Sturmian bounds for He₄H₂⁹⁺ as a piece of the triangular lattice

Nuclei 1–6, of charges 1, 2, 2, 2, 2, 1, are fixed in the xy plane at (0,2), (1,1), (2,0), (4,0), (5,1) and (6,2), with x in units of 0.25 and y in units of 0.25√3. An electron in ℝ³, at distances r₁, …, r₆ from them, has H = −½Δ − 1/r₁ − 2/r₂ − 2/r₃ − 2/r₄ − 2/r₅ − 1/r₆ in atomic units. We enclose its ground energy E.

Bounds are rounded outwards (lower ones down, upper ones up), and the ratios Mv/v up for E's lower bound and down for its upper one. Gaps and percentages of −E come from the printed bounds.

The point group C₂v makes the sites within {1,6}, {2,5} and {3,4} equivalent. The table gives the distances Rᵢⱼ, the potential of the other charges Zⱼ, and ⟨H⟩ (rounded up) in each nucleus's own 1s orbital. Distances, overlaps and matrices are shown rounded, but used unrounded.
site | to 1 | to 2 | to 3 | to 4 | to 5 | to 6 | Σ Zⱼ/Rᵢⱼ | 1s energy
1 | 0 | 0.5 | 1 | 1.32 | 1.32 | 1.5 | 9.69 | −6.86
2 | 0.5 | 0 | 0.5 | 0.866 | 1 | 1.32 | 11.1 | −11.1
3 | 1 | 0.5 | 0 | 0.5 | 0.866 | 1.32 | 12.1 | −11.6
Site 3 gives E ≤ −11.6, and merging all 10 units of charge gives E ≥ −50.

In the inner product of −½Δ + k²/2, k/rᵢ = Σₙ Pᵢₙ/n, where Pᵢₙ projects on the n² Sturmians of shell n about site i (hydrogen orbitals, all with exponent k). So H ≥ −k²/2 exactly when K = Σ ZᵢPᵢₙ/n is at most k (Birman–Schwinger). Past shell N, replacing 1/n by 1/(N+1) raises K and gives a lower bound on E, while replacing it by 0 gives an upper bound. As Σₙ Pᵢₙ = 1, either leaves a finite matrix.

For N = 1, K ≤ 5 + ½Σ ZᵢPᵢ₁, and that sum's nonzero eigenvalues are those of Mᵢⱼ = S(Rᵢⱼ)Zⱼ, with the overlap S(R) = (1+kR)e^(−kR). For a positive v, the top one lies between the least and greatest (Mv)ᵢ/vᵢ (Collatz–Wielandt). At k = 6.4, S(0.5) = 0.171, S(0.866) = 0.026, S(1) = 0.012, S(1.32) = 0.0020 and S(1.5) = 0.00072. Here are M, with its columns summed over equivalent sites, and a v:
M | 1,6 | 2,5 | 3,4 | v | Mv/v
1 | 1.001 | 0.346 | 0.029 | 1 | 1.376
2 | 0.173 | 2.025 | 0.394 | 1 | 2.592
3 | 0.014 | 0.394 | 2.342 | 1 | 2.751
So K ≤ 5 + 2.751/2 ≤ 6.4, and E ≥ −20.48.
For the upper bound, K ≥ Σ ZᵢPᵢ₁. At k = 3.8, S(0.5) = 0.434, S(0.866) = 0.160, S(1) = 0.107, S(1.32) = 0.040 and S(1.5) = 0.022. Here are M, with its columns summed over equivalent sites, and a v:
M | 1,6 | 2,5 | 3,4 | v | Mv/v
1 | 1.022 | 0.947 | 0.294 | 1 | 6.277
2 | 0.473 | 2.215 | 1.187 | 4 | 3.816
3 | 0.147 | 1.187 | 2.867 | 5 | 3.846
So K reaches 3.816 ≥ 3.8, and E ≤ −7.22.

More shells, with k tuned, give these bounds in interval arithmetic. Only functions invariant under C₂v are needed, as the ground state is positive.
N | functions | tail 10/(N+1) | lower | upper | gap/(−E) | time
1 | 3 | 5 | −20.0 | −7.4 | 89% | 20 ms
2 | 12 | 10/3 | −15.4 | −10.9 | 32% | 10 ms
3 | 30 | 5/2 | −14.6 | −12.9 | 12% | 10 ms
4 | 60 | 2 | −14.33 | −13.74 | 4.2% | 20 ms
6 | 168 | 10/7 | −14.24 | −14.10 | 0.99% | 40 ms
8 | 360 | 10/9 | −14.212 | −14.163 | 0.35% | 0.1 s
12 | 1092 | 10/13 | −14.202 | −14.185 | 0.12% | 1.5 s
14 | 1680 | 2/3 | −14.200 | −14.188 | 0.085% | 4.9 s
From N = 8 to 14 the gap falls like N^−2.5. The upper bound passes site 3's −11.6 by N = 3. An uncertified Ritz calculation in 330 Gaussians gives −14.195.

A cut only misprices the weight beyond it. Here, uncertified, are the N = 14 trial state's weights ⟨Pᵢₙ⟩ in percent, the Gaussians' ⟨1/rᵢ⟩ = −∂E/∂Zᵢ, and the same derivative of the N = 2 lower bound.
site | n=1 | 2 | 3 | 4 | 5 | 6 | n>6 | ⟨1/rᵢ⟩ | at N=2
1 | 2.0 | 11.4 | 27.2 | 30.4 | 16.7 | 5.2 | 7.1 | 1.03 | 1.47
2 | 21.9 | 33.2 | 28.6 | 10.5 | 2.7 | 1.2 | 1.9 | 1.82 | 2.16
3 | 41.8 | 38.6 | 14.1 | 3.2 | 1.1 | 0.4 | 0.8 | 2.36 | 2.79
So ⟨−½Δ⟩ ≈ −14.20 + 2×1.03 + 4×1.82 + 4×2.36 ≈ 4.6. Cutting only some sites from 8 shells to 2 drops the lower bound from −14.22 to −14.77 for {1,6} (3.9% of −E), −14.53 for {2,5} (2.2%) and −14.34 for {3,4} (0.85%).

Multiplying every length by t, at N = 8, with the nuclear repulsion U ≥ 55.95/t:
t | E | gap/(−E) | E + U at least
0.25 | [−31.083, −31.061] | 0.071% | 192
0.5 | [−21.934, −21.905] | 0.13% | 89.9
0.75 | [−17.164, −17.125] | 0.23% | 57.4
1 | [−14.212, −14.163] | 0.35% | 41.7
1.25 | [−12.195, −12.134] | 0.50% | 32.5
1.5 | [−10.725, −10.648] | 0.72% | 26.5
2 | [−8.73, −8.60] | 1.5% | 19.2
E rises with t (Lieb–Simon), so each row's lower bound holds out to the next, starting from −50 at t = 0. That keeps E + U above He⁺'s −2 for all t ≤ 2.